Lower bounds from smaller clusters, for an exciton on a neutral donor with hole mass 10 and electron masses 10 and 1 in a plane

Four point charges move in a continuous plane, with H = Σ pᵢ²/2mᵢ + Σᵢ<ⱼ qᵢqⱼ/rᵢⱼ and ħ = 1. Particles 1 to 4 have charges +1, +1, −1, −1 and masses ∞, 10, 10, 1. E is the bottom of the spectrum. Labels such as 13 name groups of particles. Bound E by splitting H.

Bounds are rounded outwards (lower ones down, upper ones up). Gaps, and percentages of them, come from the printed numbers.

If H is split into pieces, E is at least the sum of their ground energies. An attraction −g/r with kinetic energy νk²/2, where the momentum k is conjugate to the separation, has the ground energy −2g²/ν. An isolated pair has ν = 1/mᵢ + 1/mⱼ:
attracting pairs | g | ν | energy alone
13 | 1 | 0.1 | −20
14 | 1 | 1 | −2
23 | 1 | 0.2 | −10
24 | 1 | 1.1 | −20/11

Drop the repulsions (12, 34) and divide each particle's kinetic energy equally among its attractions. Rounded down, the pairs get ν₁₃ = 0.05; ν₁₄ = 0.5; ν₂₃ = 0.1; ν₂₄ = 0.55, so E ≥ −2[1/0.05 + 1/0.5 + 1/0.1 + 1/0.55] ≥ −67.637. Better, particle 2 gives all to 23; 3 gives all to 13; 4 gives 0.5 to 14 and 0.5 to 24. Then ν₁₃ = ν₂₃ = 0.1; ν₁₄ = ν₂₄ = 0.5, and E ≥ −2[2 × 1/0.1 + 2 × 1/0.5] = −48.000.

Any combination Σcₙpₙ with cⱼ − cᵢ = 1 (and c₁ = 0) is conjugate to the separation of i and j. A semidefinite program picks
k₁₃ = 0.307p₂ + p₃ + 0.084p₄, ν₁₃ = 0.091
k₁₄ = 0.016p₂ + 0.003p₃ + p₄, ν₁₄ = 0.521
k₂₃ = −0.76p₂ + 0.24p₃ − 0.154p₄, ν₂₃ = 0.1547
k₂₄ = −0.058p₂ − 0.007p₃ + 0.942p₄, ν₂₄ = 0.533
To three decimals, Σνk² is 0.1p₂² + 0.1p₃² + 0.998p₄² − 0.001p₂·p₄, and twice the kinetic energy is 0.1p₂² + 0.1p₃² + p₄². Unrounded, the latter minus the former is positive semidefinite. So E ≥ −2[1/0.091 + 1/0.521 + 1/0.1547 + 1/0.533] ≥ −42.498.

A triple can also keep part of a repulsion. Each takes a positive part of the kinetic form, which fixes its three ν (rounded here, with their shares of the isolated values; the rest of each is spent in triples that lack that pair). Its energy is at least inf (hφ)/φ for its Hamiltonian h and any φ > 0 (Barta). Here log φ is a polynomial of 255 terms in compactified distances, and Bernstein expansions verify the infimum. With optimized shares:
134: potential −0.36/r₁₃ − 1/r₁₄ + 0.92/r₃₄, with ν₁₃ = 0.03607 (36%), ν₁₄ = 0.27411 (27%), ν₃₄ = 0.26048 (24%). Its pair 14 alone would have −7.296, and the triple is above −7.3685.
234: potential −0.05/r₂₃ − 1/r₂₄ + 0.08/r₃₄, with ν₂₃ = 0.02533 (13%), ν₂₄ = 0.88846 (81%), ν₃₄ = 0.70368 (64%). Its pair 24 alone would have −2.251, and the triple is above −2.2751.
123: potential −0.64/r₁₃ − 0.95/r₂₃ + 1/r₁₂, with ν₁₃ = 0.06390 (64%), ν₂₃ = 0.16227 (81%), ν₁₂ = 0.06238 (62%). Its pair 13 alone would have −12.82, and the triple is above −13.0354.
No attraction goes to 124. So E ≥ −7.3685 − 2.2751 − 13.0354 ≥ −22.679.

From above, 200 correlated Gaussians give E ≤ −21.901, in ball arithmetic. Relative to that energy:
pieces | E ≥ | gap | seconds
pairs, equal shares | −67.637 | 209% | –
pairs, tuned shares | −48.000 | 119% | –
pairs, mixed momenta | −42.498 | 94% | 0.04
triples | −22.679 | 3.6% | 100
Thus −22.679 ≤ E ≤ −21.901, from the row for triples. Triples close 96% of the gap that pairs leave.

The rest is uncertified. The triples' own trial energies add up to −22.428, so up to about 32% of their gap comes from bounding them, and the rest from the splitting. With the repulsions dropped, the best triples would give about −40.6. In the Gaussian state the repulsion is 3.85 (12) and 2.39 (34), or 30% of the pairs' gap of 20.597. Each triple's mean in that state exceeds its bound. The last column is the loss, relative to |E|, of the best splitting without that triple and its copies.
triple | mean | excess, over all copies | loss without it
134 | −6.9935 | 0.3750 | 11%
234 | −2.1127 | 0.1624 | under 0.5%
123 | −12.7956 | 0.2398 | 59%

The relaxations' optimal ⟨1/r⟩, beside the Gaussian state's:
pairs | coupling | pairs' optimum | triples' optimum | Gaussians
12 | +1 | dropped | 4.9 | 3.85
13 | −1 | 44.0 | 38 | 39.4
14 | −1 | 7.68 | 3.2 | 2.44
23 | −1 | 25.9 | 6.8 | 4.53
24 | −1 | 7.50 | 4.4 | 3.66
34 | +1 | dropped | 2.3 | 2.39